Sums of squares for the gap of a qutrit chain with a matrix-product ground state

On an infinite chain with the states |0⟩, |1⟩, |2⟩, Ω has amplitudes ⋯A(s₁)A(s₂)⋯, where
A(0) = [[0,1], [2,0]]
A(1) = [[3,0], [0,3]]
A(2) = [[0,2], [−1,0]]
In H = Σhᵢ, each h = P₁ + 2P₂ + 3P₃ acts on 2 adjacent sites. The P's project on the spans of these orthogonal vectors (squared norms in brackets):
P₁: φ₁ = |00⟩ + |22⟩ (2); φ₂ = 3|02⟩ − |11⟩ + 3|20⟩ (19); φ₃ = 57|00⟩ − 4|02⟩ − 24|11⟩ − 4|20⟩ − 57|22⟩ (7106)
P₂: φ₄ = |01⟩ − |10⟩ (2)
P₃: φ₅ = |12⟩ − |21⟩ (2)
Bound the bulk gap Δ.

All bounds are rounded outwards (lower ones down, upper ones up). The percentage width comes from the printed bounds, as does the factor after “at least”, which is rounded down.

The entries of A(s₁)A(s₂) give the 2-site states that occur in Ω:
(1,1): 2|00⟩ − |02⟩ + 9|11⟩ + 4|20⟩ − 2|22⟩
(1,2): 3|01⟩ + 3|10⟩ + 6|12⟩ + 6|21⟩
(2,1): 6|01⟩ + 6|10⟩ − 3|12⟩ − 3|21⟩
(2,2): 2|00⟩ + 4|02⟩ + 9|11⟩ − |20⟩ − 2|22⟩
They span 4 of 9 dimensions. Products of length 2 span all 2×2 matrices and 3 sites have exactly 4 zero-energy states. So on any longer stretch those differ only by their end indices, and Ω is the infinite chain's only one.

The transfer map E(X) = ΣA(s)XA(s)ᵀ is [[9,5], [5,9]] on X₁₁,X₂₂ and 9 on X₁₂ (likewise transposed). From (x − 4)(x − 9)²(x − 14) = 0 its top eigenvalue is λ = 14, with left eigenvector L = diag(1, 1) and right R = diag(1, 1). The next in modulus is 9, so the correlation length is 2.26.

Upper bound. Superpose, with phases zˣ = e^(ikx), the states in which site x has B in place of A, where B(0) = 3e₁₁, B(1) = 4e₁₂ − 2e₂₁, B(2) = −4e₂₂ in matrix units eᵢⱼ. A term of H feels only the copies with B under it, and each φ contributes:
φ | N = ⟨φ|BA + zAB⟩ | weight × tr(N†LNR)/‖φ‖²
φ₁ | (3−8z)e₁₂ + (4+6z)e₂₁ | 125/2
φ₂ | (6−24z)e₁₂ + (−18−3z)e₂₁ | 945/19 − (180/19) cos k
φ₃ | (−141+184z)e₁₂ + (−52+498z)e₂₁ | 304445/7106 − (51840/3553) cos k
φ₄ | (1−11z)e₁₁ + (2+8z)e₂₂ | 190 + 10 cos k
φ₅ | (−4+4z)e₁₁ + (8−8z)e₂₂ | 240 − 240 cos k
The sum 585.08 − (47510/187) cos k, over λ²tr(LR) = 392, is the energy per site: 0.8444 at k = 0. Copies 0,1,2,3 sites apart overlap by 45/28, 165/196, 0.541, 0.348, and the Fourier sum of all overlaps is the squared norm per site, 177/28. So Δ ≤ 0.134. The single mode Σₓe^(ikx)(Oₓ − ⟨O⟩)Ω with O = |1⟩⟨2| and k = 0 gives 0.231. Optimizing B on 1, 2, 3, 4, 5 sites (8, 24, 72, 216, 648 parameters, 2 s) gives Δ ≤ 0.134, 0.129, 0.127, 0.127, 0.126 at k = 0.

A short certificate, checked exactly, is M = 0.5{h₁,h₂} + 0.5{h₂,h₃} + {h₁,h₃} + ΣᵢΣ_P aᵢ(P) g(P) Pᵢ ≥ 0, where h = Σg(P) P:
P | g | a₁, a₂, a₃ | g − Σa
P₁ | 1 | 0.3, 0.4, 0.25 | 0.05
P₂ | 2 | 0.4, 1.1, 0.45 | 0.05
P₃ | 3 | 0.65, 1.6, 0.7 | 0.05
The anticommutators have total weight 1 at each distance up to 2, as in H², and farther terms commute and have products ≥ 0. So the translates of M add up to at most H² − 0.05H, and Δ ≥ 0.05.

Lower bounds. Let εₘ be the least nonzero level of m consecutive terms with open ends. Terms more than 1 apart commute, so their products are ≥ 0, and ‖h‖ ≤ 3. Squaring the block and adding its translates, as Knabe did, then gives Δ ≥ (mεₘ − 3)/(m − 1), which no length below makes positive. More flexibly, a semidefinite program makes Σᵢⱼhᵢhⱼ/(m − |i − j|) − γΣhᵢ/m + Y⊗1 − 1⊗Y ≥ 0 on the block, where Y acts on the excited states of m − 1 terms, within each class of strings that they connect. Over all translates Y cancels and only distant products are missing, so H² ≥ γH and Δ ≥ γ.
m | largest matrix | εₘ ≥ | unknowns in Y | γ | seconds
2 | 14 | 0.5048 | 8 | none | 0.01
3 | 41 | 0.3745 | 144 | 0.0639 | 0.07
4 | 122 | 0.3018 | 1521 | 0.0989 | 2
5 | 365 | 0.2572 | – | not run | 0.2

What mattered at m = 4. Each version of that inequality is limited by a worst block state (uncertified), whose products at distance 0, 1, … add up to about the best γ, in units of its energy. With Y = 0 it has 15, 35, 35, 15% of its energy on successive terms, whereas Y forces equal shares.
version | % of its energy in the leading parts of h | products by distance | γ
Y = 0 | P₁: 57, P₃: 42, P₂: 1 | 1.859, −1.937, 0.025, 0.003 | none
no products beyond distance 1 | P₁: 74, P₂: 13, P₃: 13 | 1.3819, −1.3199 | 0.0619
full | P₁: 70, P₂: 25, P₃: 5 | 1.3505, −1.2660, 0.0104, 0.0041 | 0.0989
The best trial state puts 51, 48, 1% of its energy in P₁, P₂, P₃.

So 0.0989 ≤ Δ ≤ 0.126, a width of 22% of the upper bound. The level ε₅ exceeds Δ by a factor of at least 2.0. A ring of 9 sites has gap 0.120 (uncertified).